Ground-state bootstrap of a circuit of four Josephson junctions on three islands

Superconducting islands 1, 2 and 3 and the ground, 0, are joined by the junctions 1–2, 1–3, 2–3 (flux phase π) and 3–0 (area 2). A junction of the default area, 1, has capacitance C and Josephson energy 4, in units of e²/2C. A further capacitance C joins each of 1–0, 2–0 and 3–0. H = 4nᵀc⁻¹n + V, where c is the capacitance matrix in units of C, nⱼ = −i ∂/∂φⱼ counts Cooper pairs, with no cut-off, and
  V = −8 cos φ₃ − 4 cos(φ₁ − φ₃) − 4 cos(φ₁ − φ₂) + 4 cos(φ₂ − φ₃).
Bound the ground energy E₀ on both sides.

Bounds, including derived ones, are rounded outwards (lower ones down, upper ones up). Gaps and growth factors come from the printed numbers.

Here c = [3, −1, −1; −1, 3, −1; −1, −1, 5], so the charging energy is 1.75n₁² + 1.5n₁n₂ + n₁n₃ + 1.75n₂² + n₂n₃ + n₃². The ground state is invariant under (φ₁, φ₂, φ₃) → (−φ₁, −φ₂, −φ₃) and (φ₁, φ₂) → (φ₂ + π, φ₁ + π). For an angle θ, write i[H, θ] = 2κm with [θ, m] = i, and V′ = i[m, V]. The stationarity of m sin tθ is the recursion 2κt⟨m cos tθ m⟩ = ⟨V′ sin tθ⟩ − ½κt³⟨cos tθ⟩. For instance, at t = 1:
  θ = φ₁ − φ₃: κ = 1.75, m = (5n₁ + n₂ − 2n₃)/7, V′ = (−16 sin φ₃ + 28 sin(φ₁ − φ₃) + 16 sin(φ₁ − φ₂) − 12 sin(φ₂ − φ₃))/7
    ⟨m cos θ m⟩ = (112 + 64⟨cos φ₁⟩ − 49⟨cos(φ₁ − φ₃)⟩ − 48⟨cos(φ₁ − φ₂)⟩ + 64⟨cos(φ₂ − φ₃)⟩ − 64⟨cos(φ₁ − 2φ₃)⟩ − 112⟨cos(2φ₁ − 2φ₃)⟩ − 64⟨cos(2φ₁ − φ₂ − φ₃)⟩ + 48⟨cos(φ₁ + φ₂ − 2φ₃)⟩)/196
  θ = φ₁ − φ₂: κ = 2, m = 0.5n₁ − 0.5n₂, V′ = 2 sin(φ₁ − φ₃) + 4 sin(φ₁ − φ₂) + 2 sin(φ₂ − φ₃)
    ⟨m cos θ m⟩ = 0.5 − 0.25⟨cos(φ₁ − φ₃)⟩ − 0.25⟨cos(φ₁ − φ₂)⟩ + 0.25⟨cos(φ₂ − φ₃)⟩ − 0.25⟨cos(2φ₁ − φ₂ − φ₃)⟩ − 0.5⟨cos(2φ₁ − 2φ₂)⟩ + 0.25⟨cos(φ₁ − 2φ₂ + φ₃)⟩

For a real periodic F, H is the local energy ε = (H exp F)/exp F plus a positive form in the operators ∂ⱼ − ∂ⱼF. Take
  F = 1.6 cos φ₃ + 0.8 cos(φ₁ − φ₃) + 0.7 cos(φ₁ − φ₂) − 0.8 cos(φ₂ − φ₃)
  ∂₁F = −0.8 sin(φ₁ − φ₃) − 0.7 sin(φ₁ − φ₂)
  ∂₂F = 0.7 sin(φ₁ − φ₂) + 0.8 sin(φ₂ − φ₃)
  ∂₃F = −1.6 sin φ₃ + 0.8 sin(φ₁ − φ₃) − 0.8 sin(φ₂ − φ₃)
  ε = −2.89 − 0.64 cos φ₁ + 0.64 cos φ₂ − 6.4 cos φ₃ − 2.04 cos(φ₁ − φ₃) − 2.12 cos(φ₁ − φ₂) + 2.04 cos(φ₂ − φ₃) + 1.28 cos 2φ₃ + 0.64 cos(φ₁ − 2φ₃) − 0.64 cos(φ₂ − 2φ₃) + 0.56 cos(2φ₁ − 2φ₃) + 0.56 cos(2φ₁ − φ₂ − φ₃) + 0.49 cos(2φ₁ − 2φ₂) − 0.48 cos(φ₁ + φ₂ − 2φ₃) − 0.56 cos(φ₁ − 2φ₂ + φ₃) + 0.56 cos(2φ₂ − 2φ₃)
A sum of squares proves ε ≥ −10.42, so E₀ ≥ −10.42.

At level L, an operator O combines products of up to L of V's exponentials, and of up to L − 1 with one nⱼ. Every state has ⟨O†O⟩ ≥ 0, and the ground state is stationary and has ⟨O†[H, O]⟩ ≥ 0 too. The least and greatest ⟨H⟩ that they allow bound E₀, by exactly checked semidefinite duals. The gap is from the lower bound to the best trial energy, relative to the zero-point energy, E₀ − min V ≈ 4.56.

L | operators | lower, from ⟨O†O⟩ alone | lower | upper | gap | seconds
1 | 12 | −10.26 | −9.97 | none | 0.12 | 0.1
2 | 62 | −9.496 | −9.450 | −8.32 | 0.0029 | 2

Trial states give E₀ ≤ −8.40 (a product state) and E₀ ≤ −9.437 (all |nⱼ| ≤ 9). The bootstrap's upper bound can't pass about −9.20, the ground energy with n shifted by (0.5, 0.5, 0.5), whose commutators are the same. With constraints left out at level 2:

restriction | lower | distance from the best trial energy grows by
no exponential multiplies an nⱼ | −9.522 | ×6.5
⟨O†[H, O]⟩ ≥ 0 only at level 1, stationarity kept | −9.493 | ×4.3
no new operator uses φ₁ − φ₃ or φ₂ − φ₃ | −9.66 | ×17
no new operator uses φ₁ − φ₂ | −9.502 | ×5.0
no new operator uses φ₃ | −9.56 | ×9.5

The constraints bound other means too. The last two columns are uncertified.

mean of | certified at level 2, with ⟨H⟩ ≤ the trial energy | an optimum of ⟨O†O⟩ ≥ 0 at level 1 | product state
cos(φ₁ − φ₂) | [0.21, 0.34] | 0.37 | 0.11
cos(φ₁ − φ₃) | [0.369, 0.430] | 0.42 | 0.40
cos φ₃ | [0.8742, 0.8772] | 0.88 | 0.90
n₁² | [0.312, 0.375] | 0.30 | 0.36
n₁n₂ | [−0.163, −0.078] | −0.13 | 0 within 10⁻⁴
n₃² | [1.163, 1.224] | 0.98 | 1.14

O = −sin(φ₁ − φ₃) + 0.8 sin(φ₁ − φ₂) − sin(φ₂ − φ₃) has zero mean, ⟨O[H, O]⟩ ≤ 2.536 and ⟨O²⟩ ≥ 2.979, so E₁ − E₀ ≤ 0.852 (diagonalization gives 0.623). With a flux phase of 0 on junction 2–3 instead, level 2 and a trial state put E₀ in [−13.7286, −13.7235], lower by at least 4.27. The harmonic approximation min V + ½Σω, with min V ≈ −14 and ω ≈ 2.57, 3.46, 4.40, gives −8.785, which is provably too high.